An electron in a layer with image forces, an electric field and a magnetic field: hypervirial bounds

In effective atomic units, H = −½ d²/dz² − 0.25/z + 5z + 18z² acts in the 1D continuum region 0 < z < 1, with ψ = 0 on both walls. The 1/z term is the attraction to an image charge. The electric force is 5, towards the left wall. A magnetic field B = 6 lies in the plane of the walls, and the momentum along them centres its parabola at z = 0. Use moments of the density to locate E, the second level, and its force on the wall at z = R = 1, meaning −∂E/∂R at fixed potential.

Bounds, including intermediate ones, are rounded outwards (lower ones down, upper ones up). Gaps come from the printed numbers.

With z = x and e = 2E, u = ψ obeys −u″ + Qu = eu, where Q = −(1/2)/x + 10x + 36x². Let ∫u² dx = 1 and w = u′(1)². For g(0) = 0, the commutator with g∂ + ∂g gives ⟨Dg⟩ = g(1)w, where Dg = ½g‴ + 2(e − Q)g′ − Q′g. So
  g = x: w = 2e + ½⟨1/x⟩ − 30⟨x⟩ − 144⟨x²⟩
  g = x²: w = 4e⟨x⟩ + 3/2 − 50⟨x²⟩ − 216⟨x³⟩
  g = x³: w = 6e⟨x²⟩ + 3 + (5/2)⟨x⟩ − 70⟨x³⟩ − 288⟨x⁴⟩
  g = x⁴: w = 8e⟨x³⟩ + 12⟨x⟩ + (7/2)⟨x²⟩ − 90⟨x⁴⟩ − 360⟨x⁵⟩
  g = x⁵: w = 10e⟨x⁴⟩ + 30⟨x²⟩ + (9/2)⟨x³⟩ − 110⟨x⁵⟩ − 432⟨x⁶⟩
  g = x⁶: w = 12e⟨x⁵⟩ + 60⟨x³⟩ + (11/2)⟨x⁴⟩ − 130⟨x⁶⟩ − 504⟨x⁷⟩
  g = x⁷: w = 14e⟨x⁶⟩ + 105⟨x⁴⟩ + (13/2)⟨x⁵⟩ − 150⟨x⁷⟩ − 576⟨x⁸⟩
  g = x⁸: w = 16e⟨x⁷⟩ + 168⟨x⁵⟩ + (15/2)⟨x⁶⟩ − 170⟨x⁸⟩ − 648⟨x⁹⟩
If Dg > 0 inside and g(1) ≤ 0, the two sides have opposite signs, so no level has that e. Dg is linear in e, so checking two energies excludes all between. The windows below are placed knowing the levels, from local-energy bounds.

g = 2x − 43x² + 200x³ − 304x⁴ + 434x⁶ − 409x⁷ + 120x⁸ has g(1) = 0 and
  x·Dg = e(4x − 172x² + 1200x³ − 2432x⁴ + 5208x⁶ − 5726x⁷ + 1920x⁸) + 1 + (1071/2)x − 3208x² + 798x³ + 21328x⁴ − 70798x⁵ + (253883/2)x⁶ − 55520x⁷ − 157386x⁸ + 215184x⁹ − 77760x¹⁰.
At e = 30 that is 1 + (1311/2)x − 8368x² + 36798x³ − 51632x⁴ − 70798x⁵ + (566363/2)x⁶ − 227300x⁷ − 99786x⁸ + 215184x⁹ − 77760x¹⁰, which stays above 0.45 on 0 < x < 1, coming closest near x = 0.24.
At e = 36 that is 1 + (1359/2)x − 9400x² + 43998x³ − 66224x⁴ − 70798x⁵ + (628859/2)x⁶ − 261656x⁷ − 88266x⁸ + 215184x⁹ − 77760x¹⁰, which stays above 0.91 on 0 < x < 1, coming closest near x = 0.20.
This excludes 30 ≤ e ≤ 36.

g = 2x − 25x² − 42x³ + 798x⁴ − 2397x⁵ + 3160x⁶ − 1978x⁷ + 482x⁸ has g(1) = 0 and
  x·Dg = e(4x − 100x² − 252x³ + 6384x⁴ − 23970x⁵ + 37920x⁶ − 27692x⁷ + 7712x⁸) + 1 − (327/2)x + 9411x² − 68155x³ + (374307/2)x⁴ − 250034x⁵ + 44509x⁶ + 628319x⁷ − 1295940x⁸ + 1057388x⁹ − 312336x¹⁰.
At e = 40 that is 1 − (7/2)x + 5411x² − 78235x³ + (885027/2)x⁴ − 1208834x⁵ + 1561309x⁶ − 479361x⁷ − 987460x⁸ + 1057388x⁹ − 312336x¹⁰, which stays above 0.99 on 0 < x < 1, coming closest near x = 0.
At e = 45 that is 1 + (33/2)x + 4911x² − 79495x³ + (948867/2)x⁴ − 1328684x⁵ + 1750909x⁶ − 617821x⁷ − 948900x⁸ + 1057388x⁹ − 312336x¹⁰, which stays above 0.81 on 0 < x < 1, coming closest near x = 0.61.
This excludes 40 ≤ e ≤ 45.

Local-energy bounds show that the second level is the only one between e = 45 and 80, with the next Δ ≈ 49.4 higher. For each degree of g, linear programs extend chains of excluded windows inwards from those two values until the steps become small, each aimed part of the way to the known level and checked exactly. On what is left, any g with g(1) = 1 puts w between the extremes of Dg.
degree | new windows | e ≥ | e ≤ | gap/Δ | w ≥ | w ≤ | seconds
4 | 0 | 45 | 80 | 0.71 | – | – | 0.05
6 | 0 | 45 | 80 | 0.71 | – | – | 0.06
8 | 2 | 46 | 80 | 0.69 | – | – | 0.1
10 | 3 | 52 | 80 | 0.57 | – | – | 0.2
12 | 13 | 54.4 | 57.3 | 0.059 | 47.2 | 53.2 | 0.5
14 | 10 | 54.7 | 56.5 | 0.036 | 47.8 | 51.6 | 0.5
16 | 20 | 54.88 | 55.57 | 0.014 | 47.9 | 49.5 | 1
The best of these give 27.44 ≤ E ≤ 27.79, and the force w/(2R³) = w/2 lies between 23.95 and 24.75.

The eigenfunction has e ≈ 54.91, ⟨1/x⟩ ≈ 3.088, ⟨x⟩ ≈ 0.5170 and ⟨x²⟩ ≈ 0.3320 (uncertified), so the first relation reads w ≈ 109.82 + 1.54 − 15.51 − 47.81 ≈ 48.0.